Casimir bounds for a Heisenberg magnet on an open ladder of five rungs

Site i has spin sᵢ and spin vector Sᵢ (ħ = 1). Enclose the lowest eigenvalue E₀ of
  (a) H = S₁·S₂ + S₁·S₃ + S₂·S₄ + S₃·S₄ + S₃·S₅ + S₄·S₆ + S₅·S₆ + S₅·S₇ + S₆·S₈ + S₇·S₈ + S₇·S₉ + S₈·S₁₀ + S₉·S₁₀, with spin 1/2 on sites 1, 2, 9 and 10; 1 on sites 3, 4, 5, 6, 7 and 8
  (b) H = S₁·S₂ + S₁·S₃ + S₂·S₄ + S₃·S₄ + 2S₃·S₅ + 2S₄·S₆ + 2S₅·S₆ + 2S₅·S₇ + 2S₆·S₈ + S₇·S₈ + S₇·S₉ + S₈·S₁₀ + S₉·S₁₀, with all spins 1/2
  (c) H = 5S₁·S₂ + 4S₁·S₃ + 4S₂·S₄ + 4S₃·S₄ + 3S₃·S₅ + 3S₄·S₆ + 5S₅·S₆ + 3S₅·S₇ + 3S₆·S₈ + 4S₇·S₈ + 4S₇·S₉ + 4S₈·S₁₀ + 5S₉·S₁₀, with all spins 1/2

Bounds are rounded outwards (lower ones down, upper ones up). Percentages come from the rounded numbers as printed.

(a) Giving each term its own lowest eigenvalue, E₀ ≥ −39/2. Larger blocks can do better, and the addition of angular momenta solves some of them.

If the spins of two groups of sites add up to p ≥ q, the scalar product of their spin vectors is at least −q(p + 1). Allowing stars (a site with some of its neighbours), write H as the sum of the left sides in
  S₂·(S₁ + S₄) ≥ −(1/2)·(5/2) = −5/4
  S₃·(S₁ + S₄ + S₅) ≥ −1·(7/2) = −7/2
  S₆·(S₄ + S₅ + S₈) ≥ −1·4 = −4
  S₇·(S₅ + S₈ + S₉) ≥ −7/2
  S₁₀·(S₈ + S₉) ≥ −5/4
So E₀ ≥ −27/2 = −13.5. Allowing bipartite blocks (two groups with every bond between them) gains nothing.

For an upper bound, take the state with
  S₂ + S₃ + S₆ (spin 5/2) and S₁ + S₄ + S₅ (spin 5/2) coupled to spin 0, with scalar product −35/4
  S₇ + S₁₀ (spin 3/2) and S₈ + S₉ (spin 3/2) coupled to spin 0, with scalar product −15/4
In a group of sites at its largest spin p, Sᵢ acts as sᵢ/p times the group's spin, and an inner bond gives sᵢsⱼ. A bond between separate factors of the state gives ⟨Sᵢᶻ⟩⟨Sⱼᶻ⟩. This gives ⟨H⟩ = −7/20 − 7/10 − 7/10 − 7/5 − 7/5 − 7/5 − 7/5 − 5/3 − 5/6 − 5/6 − 5/12 = −111/10 = −11.1.

Hence −13.5 ≤ E₀ ≤ −11.1, a gap of 22% of the trial energy's depth below the spectrum's mean (at 0). Numerically (uncertified) E₀ ≈ −12.9042, so the upper bound has 75% of the slack.

(b) Term by term, E₀ ≥ −27/2.

Allowing stars, write H as the sum of the left sides in
  S₂·(S₁ + S₄) ≥ −(1/2)·2 = −1
  S₃·(S₁ + S₄ + S₅) ≥ −5/4
  S₅·(S₃ + S₇) ≥ −1
  2S₆·(S₄ + S₅ + S₈) ≥ −2·(1/2)·(5/2) = −5/2
  S₇·(S₅ + S₈ + S₉) ≥ −5/4
  S₁₀·(S₈ + S₉) ≥ −1
The shared terms add up: 1 + 1 = 2 for S₃·S₅, S₅·S₇. So E₀ ≥ −8. Allowing bipartite blocks gains nothing.

For an upper bound, take 4a + 3b − 2c + 2d, where a = (1,2)(3,4)(5,7)(6,8)(9,10), b = (1,2)(3,5)(4,6)(7,8)(9,10), c = (1,2)(3,8)(4,7)(5,6)(9,10), d = (1,2)(3,5)(4,6)(7,9)(8,10) are products of singlets (↑↓ − ↓↑)/√2. Between two of them, Sᵢ·Sⱼ is −3/4 or 3/4 times the overlap if their bonds link i to j in an odd or even number of steps, and otherwise 0. So
  ⟨a|H|a⟩ = (3/4)(−1 − 1 − 2 − 2 − 1) = −21/4
  ⟨a|b⟩ = 1/4, ⟨a|H|b⟩ = (3/16)(−1 − 1 − 2 − 2 − 2 − 2 − 2 − 1 − 1) = −21/8
  ⟨a|c⟩ = −1/4, ⟨a|H|c⟩ = (−3/16)(−1 − 1 − 2 − 2 − 2 − 2 − 2 − 1 − 1) = 21/8
  ⟨a|d⟩ = 1/8, ⟨a|H|d⟩ = (3/32)(−1 − 1 − 2 − 2 − 2 − 2 − 2 − 1 − 1 − 1 − 1) = −3/2
  ⟨b|H|b⟩ = (3/4)(−1 − 2 − 2 − 1 − 1) = −21/4
  ⟨b|c⟩ = −1/4, ⟨b|H|c⟩ = (−3/16)(−1 − 1 − 2 − 2 − 2 − 2 − 2 − 1 − 1) = 21/8
  ⟨b|d⟩ = 1/2, ⟨b|H|d⟩ = (3/8)(−1 − 2 − 2 − 1 − 1 − 1 − 1) = −27/8
  ⟨c|H|c⟩ = (3/4)(−1 − 2 − 1) = −3
  ⟨c|d⟩ = −1/8, ⟨c|H|d⟩ = (−3/32)(−1 − 1 − 2 − 2 − 2 − 2 − 2 − 1 − 1 − 1 − 1) = 3/2
  ⟨d|H|d⟩ = (3/4)(−1 − 2 − 2 − 1 − 1) = −21/4
and ⟨H⟩ = [16·(−21/4) + 24·(−21/8) − 16·(21/8) + 16·(−3/2) + 9·(−21/4) − 12·(21/8) + 12·(−27/8) + 4·(−3) − 8·(3/2) + 4·(−21/4)]/[16 + 24·(1/4) − 16·(−1/4) + 16·(1/8) + 9 − 12·(−1/4) + 12·(1/2) + 4 − 8·(−1/8) + 4] = −1509/220 ≤ −6.8590.

Hence −8 ≤ E₀ ≤ −6.8590, a gap of 17% of the trial energy's depth below the spectrum's mean (at 0). Numerically E₀ ≈ −7.3809, so the lower bound has 54% of the slack.

(c) Term by term, E₀ ≥ −153/4.

Allowing stars, write H as the sum of the left sides in
  S₁·S₂ ≥ −(1/2)·(3/2) = −3/4
  3S₅·S₆ ≥ −3·(1/2)·(3/2) = −9/4
  S₉·S₁₀ ≥ −3/4
  S₁·(S₂ + S₃) ≥ −1
  3S₂·(S₁ + S₄) ≥ −3·(1/2)·2 = −3
  3S₃·(S₁ + S₄ + S₅) ≥ −3·(1/2)·(5/2) = −15/4
  S₄·(S₂ + S₃ + S₆) ≥ −5/4
  2S₆·(S₄ + S₅ + S₈) ≥ −5/2
  3S₇·(S₅ + S₈ + S₉) ≥ −15/4
  S₈·(S₆ + S₇ + S₁₀) ≥ −5/4
  S₉·(S₇ + S₁₀) ≥ −1
  3S₁₀·(S₈ + S₉) ≥ −3
Here 1 + 1 + 3 = 5 for S₁·S₂, S₉·S₁₀; 3 + 2 = 5 for S₅·S₆; 1 + 3 = 4 for S₁·S₃, S₈·S₁₀; 3 + 1 = 4 for S₂·S₄, S₃·S₄, S₇·S₈, S₇·S₉; 1 + 2 = 3 for S₄·S₆; 2 + 1 = 3 for S₆·S₈. So E₀ ≥ −97/4 = −24.25. Allowing bipartite blocks gains nothing.

For an upper bound, take 3a + 3b + 3c + 2d, where a = (1,2)(3,4)(5,6)(7,9)(8,10), b = (1,3)(2,4)(5,6)(7,8)(9,10), c = (1,2)(3,4)(5,6)(7,8)(9,10), d = (1,3)(2,4)(5,6)(7,9)(8,10). So
  ⟨a|H|a⟩ = (3/4)(−5 − 4 − 5 − 4 − 4) = −33/2
  ⟨a|b⟩ = 1/4, ⟨a|H|b⟩ = (3/16)(−5 − 4 − 4 − 4 − 5 − 4 − 4 − 4 − 5) = −117/16
  ⟨a|c⟩ = 1/2, ⟨a|H|c⟩ = (3/8)(−5 − 4 − 5 − 4 − 4 − 4 − 5) = −93/8
  ⟨a|d⟩ = 1/2, ⟨a|H|d⟩ = (3/8)(−5 − 4 − 4 − 4 − 5 − 4 − 4) = −45/4
  ⟨b|H|b⟩ = (3/4)(−4 − 4 − 5 − 4 − 5) = −33/2
  ⟨b|c⟩ = 1/2, ⟨b|H|c⟩ = (3/8)(−5 − 4 − 4 − 4 − 5 − 4 − 5) = −93/8
  ⟨b|d⟩ = 1/2, ⟨b|H|d⟩ = (3/8)(−4 − 4 − 5 − 4 − 4 − 4 − 5) = −45/4
  ⟨c|H|c⟩ = (3/4)(−5 − 4 − 5 − 4 − 5) = −69/4
  ⟨c|d⟩ = 1/4, ⟨c|H|d⟩ = (3/16)(−5 − 4 − 4 − 4 − 5 − 4 − 4 − 4 − 5) = −117/16
  ⟨d|H|d⟩ = (3/4)(−4 − 4 − 5 − 4 − 4) = −63/4
and ⟨H⟩ = [9·(−33/2) + 18·(−117/16) + 18·(−93/8) + 12·(−45/4) + 9·(−33/2) + 18·(−93/8) + 12·(−45/4) + 9·(−69/4) + 12·(−117/16) + 4·(−63/4)]/[9 + 18·(1/4) + 18·(1/2) + 12·(1/2) + 9 + 18·(1/2) + 12·(1/2) + 9 + 12·(1/4) + 4] ≤ −20.7755.

Hence −24.25 ≤ E₀ ≤ −20.7755, a gap of 17% of the trial energy's depth below the spectrum's mean (at 0). Numerically E₀ ≈ −22.2534, so the lower bound has 57% of the slack.